Certified bond orders and charges of oxamide in the Pariser–Parr–Pople model

The molecule is C₂H₄N₂O₂, with the SMILES NC(=O)C(N)=O. Its six heavy atoms, numbered in that order, have one π orbital each, and the five bonds are 1–2–3, 4–5, 2–4 and 4–6. The Hamiltonian is H = −t Σ hᵢⱼ + Σ εᵢnᵢ + U Σ nᵢ↑nᵢ↓ + Σ Vᵢⱼ(nᵢ − zᵢ)(nⱼ − zⱼ), where hᵢⱼ = Σσ (c†ᵢσ cⱼσ + h.c.) hops along a bond. Here t = 2.4 eV and U = 11.26 eV. The site energy εᵢ is −10 eV on nitrogens 1 and 5, −4 eV on oxygens 3 and 6, and 0 elsewhere. The core charge zᵢ is 2 on atoms 1 and 5, and 1 elsewhere. The geometry is idealized as flat, with bonds of 1.4 Å and 120° angles; 1–2–4–5 is trans. The last sum has each pair of atoms once. At r Å apart, Vᵢⱼ is Ohno's form U/√(1 + (Ur/14.4)²) rounded to 0.01 eV, which at the shortest distances gives 7.59 eV at 1.40 Å, 5.25 eV at 2.425 Å and 4.68 eV at 2.80 Å.

Consider the lowest state of this finite lattice model with eight π electrons and total spin S = Sᶻ = 0, or the equal mixture if there are several. We bound its expectation values of 10 local operators X, such as h₁₂, n₃, n₂↑n₂↓ and S₁·S₂. A bond's order is ⟨hᵢⱼ⟩/2.

Bounds are rounded outwards (lower ones down, upper ones up). Ratios and percentages come from the printed numbers.

The Hückel levels are −10.766, −10.480, −5.368, −4.703, −0.266 and 3.584 eV, so eight free electrons close a shell below a gap of 4.437 eV. Atom by atom, the frontier orbitals are (0.09, −0.20, −0.67, 0.20, −0.09, 0.67) at −4.703 eV and (0.14, −0.58, 0.37, −0.58, 0.14, 0.37) at −0.266 eV. A numerical eigenvector of spin 0 over 225 determinants shows that the lowest singlet has ⟨H⟩ ≤ −38.4245 eV, against −38.0436 eV for the best determinant found, a correlation energy of 0.3809 eV. So that singlet's ⟨X⟩ lies between the least and greatest values over all moments that obey its ceiling on ⟨H⟩, make ⟨A†B⟩ a positive semidefinite matrix, and have ⟨A†Z⟩ = 0 for Z = Σnᵢ − 8 and the total Sᶻ and S⁺. They are also invariant under spin rotations and the symmetry (1↔5, 2↔4, 3↔6). A and B run over 1, cᵢσ, nᵢ, nᵢ↑nᵢ↓, cᵢ↑cᵢ↓ and the spins Sᵢ and the families below, together with adjoints, spin-rotated images and i ↔ j.

level | added | moments | ⟨H⟩ ≥ | room under the ceiling | room/correlation energy | seconds for all X
1 | nᵢ↓cᵢ↑ on the 6 atoms | 90 | −39.6661 | 1.2416 | 326% | 0.8
2 | c†c and cc on all 15 pairs (the D, Q and G conditions); Sᶻᵢcⱼ↑ + S⁻ᵢcⱼ↓ on the 5 bonds | 303 | −38.4353 | 0.0108 | 2.8% | 5.1
3 | nᵢcⱼ↑ on the 5 bonds; c†ⱼ↓cᵢ↑cᵢ↓ on the 5 bonds; Sᶻᵢcₖ↑ + S⁻ᵢcₖ↓ on the 6 pairs i, k two bonds apart | 561 | −38.4306 | 0.0061 | 1.6% | 14
4 | stationarity conditions, ⟨[H, A†B]⟩ = 0, true of any eigenstate, for A and B of the form cᵢ↑ or nᵢ↓cᵢ↑ | 577 | −38.4303 | 0.0058 | 1.5% | 11

Each end of each interval on ⟨X⟩ has its own verified certificate.

X | free electrons | level 1 | level 2 | level 3 | level 4 | symmetry-averaged trial state
h₁₂ | 0.647 | [0.70, 1.74] | [1.281, 1.377] | [1.2947, 1.3664] | [1.3220, 1.3402] | 1.3320
h₂₃ | 1.432 | [0.64, 1.71] | [1.219, 1.319] | [1.2330, 1.3076] | [1.2611, 1.2802] | 1.2717
h₂₄ | 0.411 | [−0.16, 1.38] | [0.458, 0.593] | [0.4722, 0.5736] | [0.5121, 0.5312] | 0.5207
h₁₂ − h₂₄ | 0.236 | [−0.46, 1.66] | [0.711, 0.897] | [0.7381, 0.8772] | [0.7942, 0.8242] | 0.8113
n₂ | 0.438 | [0.51, 1.17] | [0.766, 0.830] | [0.7734, 0.8213] | [0.7889, 0.8056] | 0.7961
n₃ | 1.631 | [1.23, 1.90] | [1.588, 1.655] | [1.5972, 1.6468] | [1.6132, 1.6311] | 1.6226
n₂↑n₂↓ | 0.048 | [0.02, 0.37] | [0.122, 0.153] | [0.1268, 0.1498] | [0.1316, 0.1458] | 0.1384
n₃↑n₃↓ | 0.665 | [0.27, 0.91] | [0.604, 0.667] | [0.6127, 0.6592] | [0.6256, 0.6467] | 0.6366
S₁·S₂ | −0.039 | [−0.52, 0.52] | [−0.214, −0.174] | [−0.2081, −0.1786] | [−0.2014, −0.1848] | −0.1929
S₂·S₄ | −0.016 | [−0.54, 0.54] | [−0.053, −0.019] | [−0.0450, −0.0218] | [−0.0417, −0.0231] | −0.0317

Level 1 proves that atom 3 has a negative π charge. Level 2 proves that bond 1–2 has a higher order than 2–4, that the interaction raises ⟨n₂↑n₂↓⟩, that the interaction lowers ⟨S₁·S₂⟩ and that atom 2 has a positive π charge. Subtracting level 4's intervals of h₁₂ and h₂₄ would give [0.7908, 0.8281], 1.24 times as wide as bounding the difference itself. Stationarity narrows the intervals by 20% for S₂·S₄ up to 81% for h₂₄.

A worse trial state raises the ceiling. At level 3 the interval for h₂₄ then grows like this:

ceiling raised by | room | interval | width/√room
0 | 0.0061 | [0.4722, 0.5736] | 1.3
0.006 | 0.0121 | [0.4513, 0.5942] | 1.3
0.02 | 0.0261 | [0.4176, 0.6275] | 1.3
0.09 | 0.0961 | [0.3202, 0.7228] | 1.3

From the first row to the third, the width goes as the room to the power 0.50, near the ½ expected if the least energy at fixed ⟨X⟩ is quadratic in ⟨X⟩.